The mixture A₅B₃C in a two-dimensional trap, with Gaussian forces

Five bosons A of mass 4, three bosons B of mass 6 and one particle C of mass 1 move in ℝ², each with p²/2m + ½mx² (ħ = ω = 1). A pair at distance r has V = 0.4 exp(−r²) for AA, V = 0.2 exp(−r²) for AB, V = −0.4 exp(−r²) for AC, V = 0 for BB and V = −0.6 exp(−r²) for BC. E is the ground-state energy.

Bounds, including those on the pairs' levels, are rounded outwards (lower ones down, upper ones up). The gap and percentages come from the printed numbers.

The total mass is 20 + 18 + 1 = 39. Post's identity makes H − 1 a sum of pair terms ½wp² + ½kr² + V, with k = mm′/39 and w = (m + m′)²/(39mm′). Bazley's projection certifies their levels.
pair | number | k | w | √(wk) | first order | level ≥
AA | 10 | 16/39 | 4/39 | 0.2051 | 0.2051 + 0.2667 | 0.4468
AB | 15 | 8/13 | 25/234 | 0.2564 | 0.2564 + 0.1412 | 0.3937
AC | 5 | 4/39 | 25/156 | 0.1282 | 0.1282 − 0.1778 | −0.0878
BB | 3 | 12/13 | 4/39 | 0.30769 | 0.3077 + 0 | 0.3076
BC | 3 | 2/13 | 49/234 | 0.1795 | 0.1795 − 0.2769 | −0.1570
So E ≥ 1 + 10 × 0.4468 + 15 × 0.3937 − 5 × 0.0878 + 3 × 0.3076 − 3 × 0.1570 = 11.3863.

The internal kinetic energy of A₅ and B₃ can be reshared, since any normalized mix of pᵢ − P/N, pⱼ − P′/N′ and two species' relative momentum is conjugate to r, with P and P′ their total momenta. A share s from N bosons of total mass M gives like pairs w = 4s/M, and n unlike pairs √w = Σ√(s(N − 1)²/Mn) + √((M + M′)²/39MM′n). A gives 0.28 (was 20/39) to AA, 0.58 (was 6/13) to AB and 0.14 (was 1/39) to AC; B gives 0.4 (was 20/39) to AB, 0.5 (was 6/13) to BB and 0.1 (was 1/39) to BC (0.47 s to optimize).
pair | w, rounded down | √(wk) | first order | level ≥
AA | 0.28 × 1/5 ≥ 0.056000 | 0.1516 | 0.1516 + 0.2921 | 0.4147
AB | [√(0.58 × 4/75) + √(0.4 × 2/135) + √(361/52650)]² ≥ 0.11266 | 0.2633 | 0.2633 + 0.1401 | 0.3995
AC | [√(0.14 × 4/25) + √(147/1300)]² ≥ 0.23613 | 0.1556 | 0.1556 − 0.1589 | −0.0363
BB | 0.5 × 2/9 ≥ 0.11111 | 0.32025 | 0.3203 + 0 | 0.3202
BC | [√(0.1 × 2/27) + √(361/2106)]² ≥ 0.25008 | 0.1961 | 0.1961 − 0.2637 | −0.1241
Now E ≥ 1 + 10 × 0.4147 + 15 × 0.3995 − 5 × 0.0363 + 3 × 0.3202 − 3 × 0.1241 = 11.5463.

From above take exp(−½Σar²), with a = 0.25 for AA, 0.53 for AB, 0.18 for AC, 0.94 for BB and 0.3 for BC. A pair has ⟨r²⟩ = R and ⟨exp(−r²)⟩ = (1 + R)^(−1), where R is its resistance in a network of conductances a. Modes within A have stiffness 5 × 0.25 + 3 × 0.53 + 1 × 0.18 = 3.02 and within B have stiffness 5 × 0.53 + 3 × 0.94 + 1 × 0.3 = 5.77. Energies are rounded up.
pair | R | (1/2)a(1/m + 1/m′) | (1/2)kR | ⟨V⟩ | all such pairs
AA | 2/3.02 ≈ 0.66225 | 0.06250 | 0.13585 | 0.24064 | 4.38990
AB | (4/5)/3.02 + (2/3)/5.77 + 1/8.400 ≈ 0.49949 | 0.11042 | 0.15369 | 0.13338 | 5.96235
AC | (4/5)/3.02 + 1/1.70847 ≈ 0.85022 | 0.11250 | 0.04361 | −0.21619 | −0.30040
BB | 2/5.77 ≈ 0.34662 | 0.15667 | 0.15998 | 0 | 0.94995
BC | (2/3)/5.77 + 1/1.70847 ≈ 0.70086 | 0.17500 | 0.05392 | −0.35276 | −0.37152
With the centre of mass, E ≤ 11.6303.

So 11.5463 ≤ E ≤ 11.6303. The gap 0.0840 is 1.3% of the trial state's Σ|⟨V⟩| = 6.55, and resharing closed 66% of Post's. Gaussians of the unrounded widths overshoot the reshared levels by totals of 0.0407 for AA, 0.0052 for AB, 0.0129 for AC, 0.0002 for BB and 0.0110 for BC, leaving 0.0140 for the trial state's extra kinetic energy and rounding. Repulsion wins, as E is above the free 9.

Changing only AB gives:
V for AB | A's share to AB | Post | reshared | upper
−0.2 exp(−r²) | 0.746 | 7.159 | 7.424 | 7.504
0.1 exp(−r²) | 0.63 | 10.370 | 10.544 | 10.623
0.4 exp(−r²) | 0.45 | 13.309 | 13.481 | 13.593